Anisotropic two-photon Rabi model: fifth level of a sector

A doublet (σz = ±1, σ₊ = σ₋† = |↑⟩⟨↓|) couples to an untruncated oscillator a. In units of a's quantum,
H = a†a + 0.1σz + 0.1(a²σ₊ + a†²σ₋) + 0.25(a†²σ₊ + a²σ₋).
Enclose the fifth-lowest eigenvalue E among the states that H connects to |0,↓⟩ (no quanta).

Bounds are rounded outwards (lower ones down, upper ones up). Gaps come from the printed numbers.

a²σ₊ annihilates |0,↓⟩, and a†²σ₊ and a†²σ₋ alternately generate |0,↓⟩, |2,↑⟩, |4,↓⟩, |6,↑⟩, |8,↓⟩, …. In this chain d(n) = ⟨n|H|n⟩ and β(n) = ⟨n−1|H|n⟩², counting sites from 0.
|4j,↓⟩: d(2j) = 4j − 0.1, β(2j) = 0.01(4j)(4j−1).
|4j+2,↑⟩: d(2j+1) = (4j+2) + 0.1 = 4j + 2.1, β(2j+1) = 0.0625(4j+2)(4j+1).
Thus d = −0.1, 2.1, 3.9, 6.1, 7.9, 10.1, 11.9, 14.1, … and β = 0, 0.125, 0.12, 1.875, 0.56, 5.625, 1.32, 11.375, ….

For any weight q > 0, a link can lower the energy by at most qψ(n)² + (β/q)ψ(n−1)², by a completed square. So H ≥ diag R, with R(n) = d(n) − q(n) − β(n+1)/q(n+1) and q(0) = 0. For the tail, q(2j) = 0.125(4j) and q(2j+1) = 0.25(4j+2) give
R(2j) = 4j − 0.1 − 0.125(4j) − 0.25(4j+1) = 2.5j − 0.35,
R(2j+1) = 4j + 2.1 − 0.25(4j+2) − 0.08(4j+3) = 2.68j + 1.36.
Beyond site 9, R(n) ≥ R(10) = 12.15 ≥ x = 7.096, so there the pivots of H − x, eliminated inwards by p(n) = d(n) − x − β(n+1)/p(n+1), are at least q(n). From q(10) = 2.5, rounding down:
p(9): 11.004 − 3.8/2.5 → 9.484
p(8): 8.804 − 19.125/9.484 → 6.787
p(7): 7.004 − 2.4/6.787 → 6.65
p(6): 4.804 − 11.375/6.65 → 3.093
p(5): 3.004 − 1.32/3.093 → 2.577
p(4): 0.804 − 5.625/2.577 → −1.379
p(3): −0.996 + 0.56/1.379 → −0.59
p(2): −3.196 + 1.875/0.59 → −0.019
p(1): −4.996 + 0.12/0.019 → 1.319
p(0): −7.196 − 0.125/1.319 → −7.291
With four negative pivots, Sylvester's law of inertia allows at most four levels below x, so E ≥ 7.096.

Cutting the chain after site 9 can only raise each level (Ritz). At x = 7.098, rounding up:
p(9): 11.002 → 11.002
p(8): 8.802 − 19.125/11.002 → 7.064
p(7): 7.002 − 2.4/7.064 → 6.663
p(6): 4.802 − 11.375/6.663 → 3.095
p(5): 3.002 − 1.32/3.095 → 2.576
p(4): 0.802 − 5.625/2.576 → −1.381
p(3): −0.998 + 0.56/1.381 → −0.592
p(2): −3.198 + 1.875/0.592 → −0.03
p(1): −4.998 + 0.12/0.03 → −0.998
p(0): −7.198 + 0.125/0.998 → −7.072
Five are negative, so E < 7.098.

Likewise, with more digits and enough sites to converge, for levels 1 to 6:
level | uncoupled | lower | upper
1 | −0.1 | −0.1562 | −0.1561
2 | 2.1 | 2.0689 | 2.0690
3 | 3.9 | 3.2969 | 3.2970
4 | 6.1 | 5.9368 | 5.9369
5 | 7.9 | 7.0968 | 7.0969
6 | 10.1 | 9.1322 | 9.1323
Levels 4 and 5 stay at least 1.15 apart.

Levels 4 to 6 have the mean spacing D ≈ 1.60. Each row is a separate certificate, whose pivots keep more digits than the worked ones.
last site kept | lower (pivots) | upper (chain cut there) | gap/D | time
4 | 6.72 (tail) | 8.24 | 0.95 | 3 ms
5 | 7.03 | 7.16 | 0.081 | 3 ms
7 | 7.0915 | 7.0985 | 0.0044 | 3 ms
8 | 7.0958 | 7.0972 | 8.8e-4 | 3 ms
10 | 7.0968183 | 7.0968270 | 5.4e-6 | 4 ms
12 | 7.096824696 | 7.096824732 | 2.3e-8 | 4 ms
(tail): set by the least R further out.

The uncertified eigenvector's largest weights are 56% on |6,↑⟩, 17% on |8,↓⟩ and 14% on |10,↑⟩, with ⟨a†a⟩ ≈ 6.84 and ⟨σz⟩ ≈ 0.419.